Lehmann's bounds on three ¹A₁ levels of He₃⁴⁺ beside a charge −1 (regular tetrahedron, R = 1.25 bohr)

Two electrons move in the continuum around fixed point charges: He(1), He(2), He(3) and X form a regular tetrahedron of edge R, where R = 1.25. In atomic units Ĥ = h₁ + h₂ + 1/r₁₂, with h = −∇²/2 − 2/r_He(1) − 2/r_He(2) − 2/r_He(3) + 1/r_X. Energies omit the Coulomb energy among the centres, −3·2/1.25 + 3·4/1.25 = 4.8. The point group is C3v, with He(1) at (0.36, 0.63, −0.15), He(2) at (0.36, −0.63, −0.15), He(3) at (−0.72, 0, −0.15) and X at (0, 0, 0.87). In the sector ¹A₁ (totally symmetric), the levels are E₀ ≤ E₁ ≤ …, with each multiplet counted once. Enclose the lowest few together.

Energy bounds are rounded outwards (lower ones and ρ down, upper ones up), and certified gaps are rounded up. Heights above E₀ and their percentages come from the printed bounds.

The states of h below −1.07 are counted by the eigenvalues above 1 of its Birman–Schwinger kernel. Expanding that in 1540 Sturmians, with a bound on the rest, shows that eigenvalue number 14 is at most 0.951, so there are only 13: 5×a₁ + 4×e. Gaussian orbitals |i⟩ approximate those, and 3×a₁ + 3×e more, marked °, allow for correlation. Bounds on their residuals prove h ≥ Σ eᵢ|i⟩⟨i| − 1.07(1 − P), where P projects on all 22. These are the main ones used below, with their radius about the centre of |charge|, their mean inverse distance from each kind of centre (which shows where they sit) and their e:

orbital | √⟨r²⟩ | ⟨1/r_He(1)⟩ | ⟨1/r_X⟩ | e
1a₁ | 0.882 | 1.34 | 0.83 | −5.116
1e | 1.13 | 1.25 | 0.73 | −3.547
2a₁ | 1.64 | 0.74 | 0.65 | −2.238
3a₁ | 2.10 | 0.61 | 0.54 | −1.877
4a₁ | 2.6 | 0.48 | 0.55 | −1.233
5a₁ | 3.4 | 0.39 | 0.37 | −1.118
6a₁° | 2.0 | 0.82 | 0.60 | −0.860

Without repulsion a configuration has its bare energy, the sum of its e. A state with an electron outside P is only known to lie above −5.116 − 1.07 = −6.186, a ceiling on every bound from these orbitals. Bazley's projection restores part of the repulsion: by Cauchy–Schwarz, 1/r₁₂ is at least the operator that is (Q r₁₂ Q)⁻¹ on a set Q of configurations and 0 elsewhere, so that replacement lowers every level.

Alone in Q, a configuration is lifted by 1/⟨r₁₂⟩, which is less than its true ⟨1/r₁₂⟩, while the others stay at their bare energies. The lowest few are:

sector | configuration | bare | ⟨r₁₂⟩ | bare + 1/⟨r₁₂⟩ | ⟨1/r₁₂⟩
¹A₁ | (1a₁)² | −5.116 − 5.116 = −10.232 | 1.113 | −9.33 | 1.16
¹A₁ | 1a₁ 2a₁ | −5.116 − 2.238 = −7.354 | 1.563 | −6.71 | 0.828
¹A₁ | (1e)² | −3.547 − 3.547 = −7.094 | 1.304 | −6.33 | 1.15
¹A₁ | 1a₁ 3a₁ | −5.116 − 1.877 = −6.993 | 2.084 | −6.51 | 0.662
¹A₁ | 1a₁ 4a₁ | −5.116 − 1.233 = −6.349 | 2.516 | −5.95 | 0.490
¹A₁ | 1a₁ 5a₁ | −5.116 − 1.118 = −6.234 | 3.227 | −5.92 | 0.413
¹A₁ | 1a₁ 6a₁° | −5.116 − 0.860 = −5.976 | 1.901 | −5.45 | 0.889

That projection supplies a ρ ≤ Eₙ. Take the lowest n Ritz functions ψ of K correlated Gaussians, with upper bounds λ and residuals r = (Ĥ − λ)ψ. If their matrix of (Ĥ − x)(Ĥ − ρ) has k negative eigenvalues, then at least k levels lie between x and ρ, so Eₙ₋ₖ > x. That is Lehmann's bound. Even with half its kinetic energy, h is certified to stay above −7.3. So with T the electrons' kinetic energy and any s > 0, Ĥ + c ≥ (T + s)/2 for c = 14.6 + s/2. Dividing the product by Ĥ + c gives a weighted bound, in which (ρ + c)μ takes the place of ‖r‖² when x is near λ, for a certified μ ≥ 2⟨r|(T + s)⁻¹|r⟩. For comparison, "one by one" estimates the gap from applying that to single functions from the top down, each taking as its ρ the better of the result for the level above and Bazley's bound on it.

¹A₁ has 8·9/2 (a₁⊗a₁) + 7·8/2 (e⊗e) = 64 configurations. With Q made from the lowest orbitals:

orbitals | size of Q | E₀ ≥ | E₁ ≥ | E₂ ≥ | E₃ ≥
1 | 1 | −9.334 | −7.354 | −7.094 | −6.993
3 | 2 | −9.287 | −7.354 | −6.993 | −6.349
4 | 4 | −9.282 | −6.993 | −6.711 | −6.349
5 | 7 | −9.263 | −6.712 | −6.493 | −6.349
9 | 12 | −9.258 | −6.707 | −6.485 | −6.349
13 | 25 | −9.255 | −6.682 | −6.478 | −6.209
18 | 42 | −9.223 | −6.671 | −6.443 | ceiling
22 | 64 | −9.201 | −6.642 | −6.427 | ceiling

Take n = 3, ρ = −6.186, s = 5 and c = 17.1. In brackets is each Ritz value's gap to its weighted lower bound, with both rounded outwards:

K | λ₀ | λ₁ | λ₂ | seconds
6 | −9.051 (3.749) | −6.467 (3.989) | −6.283 (3.378) | 0.2
12 | −9.118 (0.525) | −6.553 (2.810) | −6.355 (2.163) | 0.5
24 | −9.147 (0.057) | −6.602 (0.841) | −6.386 (0.781) | 1.5
48 | −9.152 (0.015) | −6.614 (0.133) | −6.395 (0.267) | 4.8
96 | −9.1542 (0.0025) | −6.616 (0.033) | −6.398 (0.048) | 16
192 | −9.15445 (0.00046) | −6.6168 (0.0060) | −6.3986 (0.0086) | 65

At K = 192, the certified gaps compare with the estimates from the matrix's diagonal alone:

level | ‖r‖²/(ρ − λ) | unweighted gap | μ(ρ + c)/(ρ − λ) | weighted gap | one by one
E₀ | 0.374/2.96845 ≈ 0.13 | 0.14 | 0.000124·10.914/2.96845 ≈ 0.00046 | 0.00046 | 0.00051
E₁ | 0.262/0.4308 ≈ 0.61 | 0.89 | 0.000232·10.914/0.4308 ≈ 0.0059 | 0.0060 | 0.012
E₂ | 0.234/0.2126 ≈ 1.1 | 0.83 | 0.000167·10.914/0.2126 ≈ 0.0086 | 0.0086 | 0.0086

level | leading configurations (uncertified) | best enclosure | height above E₀
E₀ | (1a₁)² 97% | [−9.15491, −9.15445] | —
E₁ | 1a₁ 2a₁ 92% | [−6.6228, −6.6168] | [2.53165, 2.53811] (±0.13%)
E₂ | 1a₁ 3a₁ 94% | [−6.4072, −6.3986] | [2.74725, 2.75631] (±0.16%)